Gap of an XYZ ferromagnet at its factorizing field on the body-centred cubic lattice

Spins ½ sit on the body-centred cubic lattice (each site has 8 neighbours). H sums a term h over the bonds: P + Q, where P projects on 3|↑↑⟩ − 4|↓↓⟩ and Q on the singlet. Bound the least nonzero level Δ in the limit of large tori.

All bounds are rounded outwards (lower ones down, upper ones up). The percentage width comes from the printed bounds.

In Pauli matrices, h = 1/2 − (49/100)XX′ − (1/100)YY′ − (7/100)(Z + Z′). The two uniform products of |↑⟩ ± (√3/2)|↓⟩ have zero energy, and overlap by 1/7 per site. This H also governs the second moments of a random circuit of Haar gates on sites of dimension 7.

Upper bounds. Call one ground state's spin 0 and the orthogonal spin 1. Then h gives 01 the energy 49/50 and 11 the energy 1/25, with amplitude −1/50 for 01 ↔ 10 and −2√3/25 for 01 ↔ 11. Waves of a few flips become orthogonal to both ground states on large tori. One flip spread evenly over all sites costs 8 × 24/25 = 192/25. The normalized uniform waves of one flip and two on bonds have the matrix [[192/25,−8√3/25], [−8√3/25,344/25]], whose lowest level gives Δ ≤ 7.630. Bloch waves of all configurations within 1 move of one flip (5 per cell, 0.04 s) give 7.630, and 99.2% of the best one's weight is on single flips. Allowing up to 4 moves gains nothing in the first 4 digits.

Lower bounds come from H² ≥ γH. In H², products of disjoint bonds are ≥ 0, and adjacent ones obey {h,h′} ≥ −c(h + h′), with c set by the worse parity sector of three spins:
on ↑↑↑, ↓↓↑, ↓↑↓, ↑↓↓: h + h′ = [[36,−24,0,−24], [−24,57,−25,0], [0,−25,50,−25], [−24,0,−25,57]]/50, {h,h′} = [[648,−1032,1200,−1032], [−1032,1600,−1425,1201], [1200,−1425,1250,−1425], [−1032,1201,−1425,1600]]/2500, c = 7/50
Also h² = h. So each bond is left with γ = 1 − 14 × 0.14 ≈ −0.96, which proves nothing.

Knabe's argument squares the star of bonds at each site, which counts each adjacent pair once and each h² twice. The star of 8 has gap ≥ 0.976. Then each bond is left with γ = 0.976 + 0.976 − 1, and Δ ≥ 0.952.
The squares of bonds have gap (50 − 7√2)/25 ≥ 1.604. Square each instead, with weight 1/3 so that no product is overcounted, correct the count of h², and pay c for the adjacent pairs left over. Then each bond is left with γ = 4 × 1.604 − 3 − 6 × 0.14, and Δ ≥ 2.576.

A semidefinite program instead splits H² − γH, sharing out its nearby products and each P and Q among clusters so that every cluster's operator is ≥ 0:
clusters added | shapes so far | unknown weights | Δ ≥ | seconds
three connected sites | 3 | 6 | fails (≈ −0.96) | 0.01
a site with its neighbours and all their mutual bonds | 4 | 11 | 0.952 | 2
loops of 4 sites | 6 | 20 | 5.22 | 2
all connected sets of 4 | 16 | 89 | 5.22 | 3
all connected sets of 5 | 77 | 809 | 7.28 | 6
two loops with a common bond, up to 7 sites | 82 | 924 | 7.597 | 9
Without the products of disjoint bonds, the last row would give 2.18.

So 7.597 ≤ Δ ≤ 7.630, a width of 0.43% of the upper bound.